Sturmian bounds for LiH₅⁷⁺ as a piece of the simple cubic lattice

Nuclei 1–6, of charges 1, 1, 1, 1, 1, 3, are fixed at (0,0,1), (0,1,0), (0,1,1), (1,1,1), (1,2,1) and (2,2,1), in units of 0.5. An electron in ℝ³, at distances r₁, …, r₆ from them, has H = −½Δ − 1/r₁ − … − 1/r₅ − 3/r₆ in atomic units. We enclose its ground energy E.

Bounds are rounded outwards (lower ones down, upper ones up), and the ratios Mv/v up for E's lower bound and down for its upper one. Gaps and percentages of −E come from the printed bounds.

The point group is C₁, and no two sites are equivalent. The table gives the distances Rᵢⱼ, the potential of the other charges Zⱼ, and ⟨H⟩ (rounded up) in each nucleus's own 1s orbital. Distances, overlaps and matrices are shown rounded, but used unrounded.
site | to 1 | to 2 | to 3 | to 4 | to 5 | to 6 | Σ Zⱼ/Rᵢⱼ | 1s energy
1 | 0 | 0.707 | 0.5 | 0.707 | 1.12 | 1.41 | 7.84 | −5.56
2 | 0.707 | 0 | 0.5 | 0.707 | 0.866 | 1.22 | 8.43 | −5.80
3 | 0.5 | 0.5 | 0 | 0.5 | 0.707 | 1.12 | 10.1 | −6.09
4 | 0.707 | 0.707 | 0.5 | 0 | 0.5 | 0.707 | 11.1 | −6.42
5 | 1.12 | 0.866 | 0.707 | 0.5 | 0 | 0.5 | 11.5 | −6.37
6 | 1.41 | 1.22 | 1.12 | 0.707 | 0.5 | 0 | 5.83 | −10.0
Site 6 gives E ≤ −10.0, and merging all 8 units of charge gives E ≥ −32.

In the inner product of −½Δ + k²/2, k/rᵢ = Σₙ Pᵢₙ/n, where Pᵢₙ projects on the n² Sturmians of shell n about site i (hydrogen orbitals, all with exponent k). So H ≥ −k²/2 exactly when K = Σ ZᵢPᵢₙ/n is at most k (Birman–Schwinger). Past shell N, replacing 1/n by 1/(N+1) raises K and gives a lower bound on E, while replacing it by 0 gives an upper bound. As Σₙ Pᵢₙ = 1, either leaves a finite matrix.

For N = 1, K ≤ 4 + ½Σ ZᵢPᵢ₁, and that sum's nonzero eigenvalues are those of Mᵢⱼ = S(Rᵢⱼ)Zⱼ, with the overlap S(R) = (1+kR)e^(−kR). For a positive v, the top one lies between the least and greatest (Mv)ᵢ/vᵢ (Collatz–Wielandt). At k = 5.6, S(0.5) = 0.231, S(0.707) = 0.095, S(0.866) = 0.046, S(1.12) = 0.014, S(1.22) = 0.0083 and S(1.41) = 0.0032. Here are M and a v:
M | 1 | 2 | 3 | 4 | 5 | 6 | v | Mv/v
1 | 1 | 0.095 | 0.231 | 0.095 | 0.014 | 0.010 | 1 | 1.454
2 | 0.095 | 1 | 0.231 | 0.095 | 0.046 | 0.025 | 1 | 1.516
3 | 0.231 | 0.231 | 1 | 0.231 | 0.095 | 0.042 | 1 | 1.871
4 | 0.095 | 0.095 | 0.231 | 1 | 0.231 | 0.284 | 1 | 2.219
5 | 0.014 | 0.046 | 0.095 | 0.231 | 1 | 0.693 | 1 | 2.772
6 | 0.003 | 0.008 | 0.014 | 0.095 | 0.231 | 3 | 2 | 3.176
So K ≤ 4 + 3.176/2 ≤ 5.6, and E ≥ −15.68.
For the upper bound, K ≥ Σ ZᵢPᵢ₁. At k = 3.5, S(0.5) = 0.478, S(0.707) = 0.292, S(0.866) = 0.195, S(1.12) = 0.098, S(1.22) = 0.073 and S(1.41) = 0.042. Here are M and a v:
M | 1 | 2 | 3 | 4 | 5 | 6 | v | Mv/v
1 | 1 | 0.292 | 0.478 | 0.292 | 0.098 | 0.126 | 1 | 4.277
2 | 0.292 | 1 | 0.478 | 0.292 | 0.195 | 0.218 | 1 | 5.212
3 | 0.478 | 0.478 | 1 | 0.478 | 0.292 | 0.294 | 2 | 3.663
4 | 0.292 | 0.292 | 0.478 | 1 | 0.478 | 0.877 | 3 | 3.905
5 | 0.098 | 0.195 | 0.292 | 0.478 | 1 | 1.434 | 4 | 3.728
6 | 0.042 | 0.073 | 0.098 | 0.292 | 0.478 | 3 | 6 | 3.516
So K reaches 3.516 ≥ 3.5, and E ≤ −6.125.

More shells, with k tuned, give these bounds in interval arithmetic.
N | functions | tail 8/(N+1) | lower | upper | gap/(−E) | time
1 | 6 | 4 | −15.5 | −6.3 | 85% | 20 ms
2 | 30 | 8/3 | −12.2 | −8.7 | 32% | 20 ms
3 | 84 | 2 | −11.3 | −10.0 | 12% | 20 ms
4 | 180 | 8/5 | −11.04 | −10.49 | 5.1% | 50 ms
6 | 546 | 8/7 | −10.92 | −10.73 | 1.8% | 0.2 s
8 | 1224 | 8/9 | −10.878 | −10.799 | 0.73% | 1.5 s
9 | 1710 | 4/5 | −10.871 | −10.812 | 0.55% | 4.1 s
From N = 6 to 9 the gap falls like N^−2.9. The upper bound passes site 6's −10.0 by N = 4. An uncertified Ritz calculation in 303 Gaussians gives −10.848.

A cut only misprices the weight beyond it. Here, uncertified, are the N = 9 trial state's weights ⟨Pᵢₙ⟩ in percent, the Gaussians' ⟨1/rᵢ⟩ = −∂E/∂Zᵢ, and the same derivative of the N = 2 lower bound.
site | n=1 | 2 | 3 | 4 | 5 | 6 | n>6 | ⟨1/rᵢ⟩ | at N=2
1 | 2.6 | 12.1 | 25.0 | 26.0 | 15.0 | 6.3 | 13.0 | 0.941 | 1.43
2 | 5.1 | 19.1 | 30.6 | 22.8 | 9.1 | 4.4 | 8.9 | 1.10 | 1.47
3 | 10.6 | 25.5 | 29.4 | 17.8 | 6.2 | 3.4 | 7.1 | 1.30 | 1.53
4 | 30.2 | 40.1 | 19.3 | 4.3 | 2.3 | 1.0 | 2.8 | 1.91 | 1.91
5 | 42.0 | 43.7 | 8.4 | 2.9 | 0.8 | 0.5 | 1.7 | 2.22 | 2.36
6 | 62.6 | 25.1 | 9.2 | 2.2 | 0.5 | 0.2 | 0.2 | 2.64 | 3.94
So ⟨−½Δ⟩ ≈ −10.85 + 0.941 + 1.10 + 1.30 + 1.91 + 2.22 + 3×2.64 ≈ 4.5. Cutting only some sites from 6 shells to 2 drops the lower bound from −10.92 to −11.23 for {1} (2.9% of −E), −11.15 for {2} (2.1%), −11.10 for {3} (1.7%), −10.98 for {4} (0.55%), −10.95 for {5} (0.28%) and −10.95 for {6} (0.28%).

Changing the charge of {1}, at N = 6:
charge | E
0.25 | [−10.23, −10.07]
0.5 | [−10.45, −10.29]
0.75 | [−10.68, −10.51]
1 | [−10.92, −10.73]
1.25 | [−11.16, −10.97]
1.5 | [−11.41, −11.22]
E is concave in it, with slope −⟨1/r₁⟩. So the chords from 1 to 0.25 and 1.5 prove 0.66 ≤ ⟨1/r₁⟩ ≤ 1.36.